A particle in a polyomino of 15 squares

· · · A B ·
· · · C D ·
· E F G H I
J K L M N ·
O · · · · ·

A to O are unit squares. Bound the lowest eigenvalue λ of the continuum −∇² in the lettered region, with ψ = 0 on its walls. Which shared edges matter most to the lower bound?

Bounds are rounded outwards (lower ones down, upper ones up). Gaps, losses and percentages come from the printed bounds.

Enlarging the region lowers λ, so the enclosing 6×5 box gives λ ≥ π²(1/36 + 1/25) ≥ 0.6689. Rounding it into a disc of the same area 15 also lowers it (Faber–Krahn), so λ ≥ 2.4048²π/15 ≥ 1.211. Along a wall-to-wall chord of length ℓ, the kinetic energy is at least π²/ℓ² per unit probability. Summed over the axis-parallel chords through a point, 1/ℓ² is 1/25 + 1/16 = 41/400 in G, H, M and N; 1/25 + 1/4 = 29/100 in E, F, J, K and L; 1/16 + 1/4 = 5/16 in A, B, C and D; 1/25 + 1 = 26/25 in I; 1/4 + 1 = 5/4 in O. So λ ≥ 41π²/400 ≥ 1.011.

The inscribed 2×4 rectangle ABCDGHMN gives λ ≤ 5π²/16 ≤ 3.085. A better trial state mixes the normalized ground states of three rectangles, each extended by zero: u₁ on ABCDGHMN (2×4, level 3.085), u₂ on EFGHKLMN (4×2, level 3.085) and u₃ on EFGHI (5×1, level 10.27). Where they overlap, (∫uᵢuⱼ, ∫∇uᵢ·∇uⱼ) is (0.360, 0.445) for u₁u₂; (0.427, 0.433) for u₁u₃; (0.558, 1.60) for u₂u₃. These are rounded to the safe side, and ψ = 10u₁ + 9u₂ + u₃ has ∫ψ² ≥ 265.384 and ∫|∇ψ|² ≤ 686.215, so λ ≤ 2.586.

Hersch's method gives each shared edge its own number p, and adds p∫ψ² over that edge to the energy on one side and −p∫ψ² on the other, which changes nothing in total. Each square then separates into intervals with these Robin coefficients at their ends (∞ at walls), and λ is at least the lowest square's level. The table gives each interval's two coefficients and its ground state, with rounded constants and coordinates measured within the square, and adds up the exact levels, each rounded down.

square | x ends: ground state | y ends: ground state | level ≥
A | (∞, −0.03): sin(1.55x) | (−1.08, ∞): sinh(0.494(1−y)) | 2.407 − 0.244 = 2.163
B | (0.03, ∞): sin(1.59(1−x)) | (−1.12, ∞): sinh(0.607(1−y)) | 2.527 − 0.369 = 2.158
C | (∞, 0.13): sin(1.65x) | (−0.82, 1.08): sinh(0.760(1−y) + 0.87) | 2.720 − 0.578 = 2.142
D | (−0.13, ∞): sin(1.48(1−x)) | (−0.55, 1.12): sinh(0.197(1−y) + 0.18) | 2.200 − 0.039 = 2.161
E | (∞, −0.92): sin(0.486x) | (−0.26, ∞): sin(1.39(1−y)) | 0.236 + 1.918 = 2.154
F | (0.92, −0.92): exp(0.92x) | (0.28, ∞): sin(1.73(1−y)) | −0.847 + 2.996 = 2.149
G | (0.92, 0.28): cos(1.01x − 0.74) | (0.45, 0.82): cos(1.06y − 0.40) | 1.019 + 1.123 = 2.142
H | (−0.28, 2.8): sin(0.957(1−x) + 0.33) | (0.84, 0.55): cos(1.11y − 0.65) | 0.915 + 1.229 = 2.144
I | (−2.8, ∞): sinh(2.78(1−x)) | (∞, ∞): sin(πy) | −7.720 + 9.869 = 2.149
J | (∞, −2.01): sinh(1.93x) | (2.8, ∞): sin(2.43(1−y)) | −3.712 + 5.892 = 2.180
K | (2.01, −1.02): sinh(0.898x + 0.48) | (∞, 0.26): sin(1.72y) | −0.808 + 2.961 = 2.153
L | (1.02, −0.34): sin(0.520x + 0.47) | (∞, −0.28): sin(1.37y) | 0.270 + 1.874 = 2.144
M | (0.34, 0.36): cos(0.813x − 0.40) | (∞, −0.45): sin(1.22y) | 0.660 + 1.479 = 2.139
N | (−0.36, ∞): sin(1.30(1−x)) | (∞, −0.84): sin(0.682y) | 1.692 + 0.464 = 2.156
O | (∞, ∞): sin(πx) | (∞, −2.8): sinh(2.78y) | 9.869 − 7.720 = 2.149

Hence λ ≥ 2.139, set by M. Subdividing tightens this. Each row below uses the optimal p on its grid for the lower bound, and Rayleigh–Ritz with piecewise biquadratic functions for the upper one. Graded parts grow as 1:3:5:… from both ends.

parts per side | numbers p | functions | lower | upper | gap/upper | time
1 | 19 | 39 | 2.146 | 2.337 | 8.2% | 8 ms
2 equal | 98 | 197 | 2.210 | 2.314 | 4.5% | 20 ms
4 equal | 436 | 873 | 2.257 | 2.306 | 2.1% | 60 ms
8 equal | 1832 | 3665 | 2.280 | 2.302 | 0.96% | 0.2 s
8 graded | 1832 | 3665 | 2.289 | 2.301 | 0.52% | 0.2 s
16 graded | 7504 | 15009 | 2.2967 | 2.2999 | 0.14% | 1.0 s

The certificate's 2.139 closes 85% of the gap between Faber–Krahn's 1.211 and the upper bound 2.2999.

The undivided squares give 2.146 with optimal p. Here one edge at a time is held at p = 0, a plain Neumann cut, and the others are re-optimized.

edge | size of its best p | λ ≥ | loss
H–I | 2.80 | 1.846 | 0.300
F–G | 0.92 | 1.933 | 0.213
C–G | 0.82 | 1.953 | 0.193
H–N | 0.84 | 2.033 | 0.113
G–M | 0.45 | 2.065 | 0.081
D–H | 0.55 | 2.077 | 0.069
B–D | 1.12 | 2.099 | 0.047
A–C | 1.09 | 2.103 | 0.043
G–H | 0.28 | 2.106 | 0.040
K–L | 1.02 | 2.109 | 0.037
E–F | 0.93 | 2.118 | 0.028
F–L | 0.28 | 2.130 | 0.016
M–N | 0.36 | 2.130 | 0.016
L–M | 0.34 | 2.131 | 0.015

No other edge costs more than the last row.